Weighted Anderson clusters for a spin-½ Heisenberg branched chain with six sites and one pendant spin per cell

Each cell n ∈ ℤ has spins aₙ, bₙ, cₙ, dₙ, fₙ and gₙ of length ½ (ħ = 1), and

H = Σₙ [aₙ·bₙ + aₙ·cₙ + fₙ·aₙ₊₁ + bₙ·dₙ + cₙ·fₙ + dₙ·gₙ].

Bound the ground-state energy per cell, e, by sharing each coupling among its copies in a finite cluster, equally and then optimally.

Gaps and percentage ranges come from the printed, rounded bounds, and the ranges are rounded outwards (lower ends down, upper ends up).

If the translates of K add up to H, then e is at least K's lowest level. All bounds are verified and rounded outwards. On the consecutive sites a₁, b₁, c₁, d₁, f₁, g₁, a₂ (written a₁…a₂), equal shares give

K = a₁·b₁ + a₁·c₁ + f₁·a₂ + b₁·d₁ + c₁·f₁ + d₁·g₁.

The sectors of K begin at −2.8362 for total spin ½ (14 multiplets), −1.951 for 3/2 (14), −0.401 for 5/2 (6) and 1.5 for 7/2 (1). So e ≥ −2.837.

On a₁…b₂, equal shares give

K = (1/2) (a₁·b₁ + a₂·b₂) + a₁·c₁ + f₁·a₂ + b₁·d₁ + c₁·f₁ + d₁·g₁.

The sectors of K begin at −2.82401 for total spin 0 (14 multiplets), −2.707 for 1 (28), −1.812 for 2 (20), −0.266 for 3 (7) and 1.5 for 4 (1). So e ≥ −2.825.

The lowest multiplet has ⟨a₁·b₁⟩ = −0.39 and ⟨a₂·b₂⟩ = −0.48. To first order, moving part of a positive coupling to a copy with a higher mean raises the level. Optimizing and rounding gives

K = 0.75 a₁·b₁ + 0.25 a₂·b₂ + a₁·c₁ + f₁·a₂ + b₁·d₁ + c₁·f₁ + d₁·g₁.

The sectors of K begin at −2.8152 for total spin 0, −2.727 for 1, −1.864 for 2, −0.304 for 3 and 1.5 for 4. So e ≥ −2.816.

Matrix-product states of bond dimension χ give e ≤ −2.116 (χ = 2), −2.549 (χ = 4), −2.622 (χ = 8) and −2.627 (χ = 16 to 48). For 13 of the 35 clusters tried, picked by their results, the table has the lower bound with equal shares, that level's total spin, and the bound with optimized shares. A gap is the distance to −2.627 as a fraction of |e| ≈ 2.627.

cluster | spins | states | equal shares | total spin | gap | optimized | gap | time
a₁…a₂ | 7 | 128 | −2.837 | ½ | 8.0% | −2.837 | 8.0% | 0.03 s
f₁…g₂ | 8 | 256 | −2.786 | degenerate | 6.1% | −2.786 | 6.1% | 0.01 s
a₁…c₂ | 9 | 512 | −2.739 | ½ | 4.3% | −2.724 | 3.7% | 0.06 s
b₁…d₂ | 9 | 512 | −2.951 | ½ | 12% | −2.855 | 8.7% | 0.04 s
c₁…f₂ | 9 | 512 | −3.017 | ½ | 15% | −3.017 | 15% | 0.02 s
d₁…g₂ | 9 | 512 | −2.926 | ½ | 11% | −2.786 | 6.1% | 0.04 s
f₁…a₃ | 9 | 512 | −2.670 | degenerate | 1.6% | −2.667 | 1.5% | 0.04 s
g₁…b₃ | 9 | 512 | −2.825 | ½ | 7.5% | −2.815 | 7.2% | 0.04 s
f₁…b₃ | 10 | 1024 | −2.778 | degenerate | 5.7% | −2.667 | 1.5% | 0.08 s
c₁…a₃ | 11 | 2048 | −2.903 | ½ | 11% | −2.660 | 1.3% | 0.1 s
a₁…g₂ | 12 | 4096 | −2.782 | 0 | 5.9% | −2.660 | 1.3% | 0.3 s
a₁…a₃ | 13 | 8192 | −2.731 | ½ | 4.0% | −2.645 | 0.69% | 0.5 s
a₁…b₃ | 14 | 16384 | −2.731 | 0 | 4.0% | −2.645 | 0.69% | 2 s

So −2.645 ≤ e ≤ −2.627. The lower bound comes from the row a₁…a₃, by a separate certificate that is not printed. The cluster c₁…f₂, which cuts a₁·c₁, b₁·d₁ on the left and f₂·a₃, d₂·g₂ on the right, leaves an optimized gap of 0.390, which is 9.8 times the 0.040 of f₁…a₃, which cuts c₁·f₁, d₁·g₁ on the left and a₃·b₃, a₃·c₃ on the right. On c₁…a₃ optimizing gains 0.243. With the rest kept equal, reweighting fₙ·aₙ₊₁ alone recovers 51% of the unrounded gain; cₙ·fₙ alone, 54%; dₙ·gₙ alone, 52% (separate gains need not add up).

On a₁…a₃, the rounded shares below, listed from left to right, prove e ≥ −2.646. This cluster's −2.645 in the table above uses the shares before rounding. At the optimum, some state of the lowest level gives all copies of a term one mean. The means are uncertified.

term | copies' means at equal shares | new shares | common mean at the optimum | trial state
aₙ·bₙ | −0.58, −0.42 | 0.02, 0.98 | −0.492 | −0.514
aₙ·cₙ | −0.32, −0.42 | 0.22, 0.78 | −0.311 | −0.286
fₙ·aₙ₊₁ | −0.28, −0.60 | 0.8, 0.2 | −0.314 | −0.286
bₙ·dₙ | −0.29, −0.36 | 0.02, 0.98 | −0.325 | −0.311
cₙ·fₙ | −0.58, −0.36 | 0.51, 0.49 | −0.571 | −0.587
dₙ·gₙ | −0.66, −0.60 | 0.01, 0.99 | −0.631 | −0.643

The classical energy is −1.5, so fluctuations deepen it by 75.1 to 76.4%. Linear spin-wave theory gives −2.4955, above [−2.645, −2.627].

With coupling J on dₙ·gₙ, the cluster a₁…b₂ has these rounded best shares. The upper bounds use χ ≤ 16.

J | equal-share bound | shares of aₙ·bₙ | e ≥ | e ≤
0.25 | −2.508 | 0.75, 0.25 | −2.485 | −2.236
0.5 | −2.581 | 0.75, 0.25 | −2.561 | −2.335
1.5 | −3.138 | 0.6, 0.4 | −3.135 | −2.963
2 | −3.480 | 0.6, 0.4 | −3.478 | −3.316